The hyperfine ground state of a vacancy with 24 nuclei

A spin 1, S₁, has H = Σ A S₁·I (model values, MHz) with 3 × ¹⁴N (I = 1, A = 20), 3 × ¹⁴N (I = 1, A = 15), 6 × ¹⁴N (I = 1, A = 12), 3 × ¹⁴N (I = 1, A = 8), 3 × ¹¹B (I = 3/2, A = 6), 3 × ¹⁴N (I = 1, A = 3) and 3 × ¹¹B (I = 3/2, A = 1). Bound the lowest energy E₀.

Bounds are rounded outwards (lower ones down, upper ones up), term by term in the sums for δ. Errors come from the printed bounds.

E₀ is at least the sum of the minima of H's parts, and for spins a ≤ b a dot product lies between −a(b+1) and ab. Nucleus by nucleus, E₀ ≥ −3×20×1×(1 + 1) − 3×15×1×(1 + 1) − 6×12×1×(1 + 1) − 3×8×1×(1 + 1) − 3×6×1×(3/2 + 1) − 3×3×1×(1 + 1) − 3×1×1×(3/2 + 1) = −472.5.

Call the groups' total spins S₂ to S₈. A star of bonds has no sign problem, so by Perron–Frobenius the ground state has each at its largest size, K = 3×1 = 3 for S₂, 3×1 = 3 for S₃, 6×1 = 6 for S₄, 3×1 = 3 for S₅, 3×3/2 = 9/2 for S₆, 3×1 = 3 for S₇ and 3×3/2 = 9/2 for S₈. Lieb–Mattis gives its total spin, S = |3 + 3 + 6 + 3 + 9/2 + 3 + 9/2 − 1| = 26. The collinear state gives E₀ ≤ −1×(20×3 + 15×3 + 12×6 + 8×3 + 6×9/2 + 3×3 + 1×9/2) = −241.5, and group by group E₀ ≥ −20×1×(3 + 1) − 15×1×(3 + 1) − 12×1×(6 + 1) − 8×1×(3 + 1) − 6×1×(9/2 + 1) − 3×1×(3 + 1) − 1×1×(9/2 + 1) = −306.5.

Slice the couplings into nested layers, each with one coupling to a sum of spins S(…):
  5 S₁·S₂ ≥ −5×1×(3 + 1) = −20
  3 S₁·S(2,3) ≥ −3×1×(6 + 1) = −21
  4 S₁·S(2,3,4) ≥ −4×1×(12 + 1) = −52
  2 S₁·S(2,3,4,5) ≥ −2×1×(15 + 1) = −32
  3 S₁·S(2…6) ≥ −3×1×(39/2 + 1) = −61.5
  2 S₁·S(2…7) ≥ −2×1×(45/2 + 1) = −47
  S₁·S(2…8) ≥ −1×1×(27 + 1) = −28
So E₀ ≥ −261.5.

Split S₁ into 2 spins 1/2, and minimize each alone. For spin 1/2 and A > 0 the ground state has every group up and the central spin down, mixed with single flip-flops. Its energy is −ΣAK/2 − δ, where the secular equation reads δ = Σ A²K/(2ΣAK + 2δ − A). Here 2ΣAK = 483 and A²K = 20²×3 = 1200, 15²×3 = 675, 12²×6 = 864, 8²×3 = 192, 6²×9/2 = 162, 3²×3 = 27, 1²×9/2 = 4.5. The right side falls with δ, so upper and lower bounds alternate, starting from half the largest A:
  δ ≤ 10 gives δ ≥ 1200/483 + 675/488 + 864/491 + 192/495 + 162/497 + 27/500 + 4.5/502 ≥ 2.484 + 1.383 + 1.759 + 0.387 + 0.325 + 0.054 + 0.008 = 6.4
  δ ≥ 6.4 gives δ ≤ 1200/475.8 + 675/480.8 + 864/483.8 + 192/487.8 + 162/489.8 + 27/492.8 + 4.5/494.8 ≤ 2.523 + 1.404 + 1.786 + 0.394 + 0.331 + 0.055 + 0.01 = 6.503
  δ ≤ 6.503 gives δ ≥ 1200/476.006 + 675/481.006 + 864/484.006 + 192/488.006 + 162/490.006 + 27/493.006 + 4.5/495.006 ≥ 2.5209 + 1.4033 + 1.7851 + 0.3934 + 0.3306 + 0.0547 + 0.009 = 6.497
  δ ≥ 6.497 gives δ ≤ 1200/475.994 + 675/480.994 + 864/483.994 + 192/487.994 + 162/489.994 + 27/492.994 + 4.5/494.994 ≤ 2.5211 + 1.4034 + 1.7852 + 0.3935 + 0.3307 + 0.0548 + 0.0091 = 6.4978
So E₀ ≥ −2×(483/4 + 6.4978) = −254.4956.

From above, couple spins of sizes a and b to c (a ⊗ b → c), step by step. In a coupled state Sᵢ acts as gᵢS(X) (projection theorem), with g = 1 at first. Joining X to Y adds the energy G times the product S(X)·S(Y), where G = Σ A gᵢgⱼ over the bonds between them:
  Align S(2…6) to 39/2: g = 2/13 for spin 3, 3/13 for spin 9/2 and 4/13 for spin 6.
  Align S(7,8) to 15/2: g = 2/5 for spin 3 and 3/5 for spin 9/2.
  S₁ with S(2…6), 1 ⊗ 39/2 → 37/2: product (360.75 − 2 − 399.75)/2 = −20.5, G = 20×(2/13) + 15×(2/13) + 12×(4/13) + 8×(2/13) + 6×(3/13) = 152/13, energy −3116/13; g scales by (2 − 20.5)/360.75 = −2/39 and 41/39.
  S(1…6) with S(7,8), 37/2 ⊗ 15/2 → 26: product (702 − 360.75 − 63.75)/2 = 138.75, G = 3×(−2/39)×(2/5) + 1×(−2/39)×(3/5) = −6/65, energy −333/26.
So E₀ ≤ −3116/13 − 333/26 = −252.5, with S = 26.

Diagonalizing 36 states certifies −254.435 ≤ E₀ ≤ −254.434 MHz. Measured from the upper end, and relative to the 12.934 that it gains below the collinear state, the errors are 1686% for nuclei, 403% for groups, 55% for layers, 0.48% for δ and 15% for the coupled state. At total Sᶻ = 26, ⟨Sᶻ⟩ ≈ −0.946 for S₁, 2.979 for S₂, 2.988 for S₃, 5.985 for S₄, 2.997 for S₅, 4.497 for S₆, 3.000 for S₇ and 4.500 for S₈.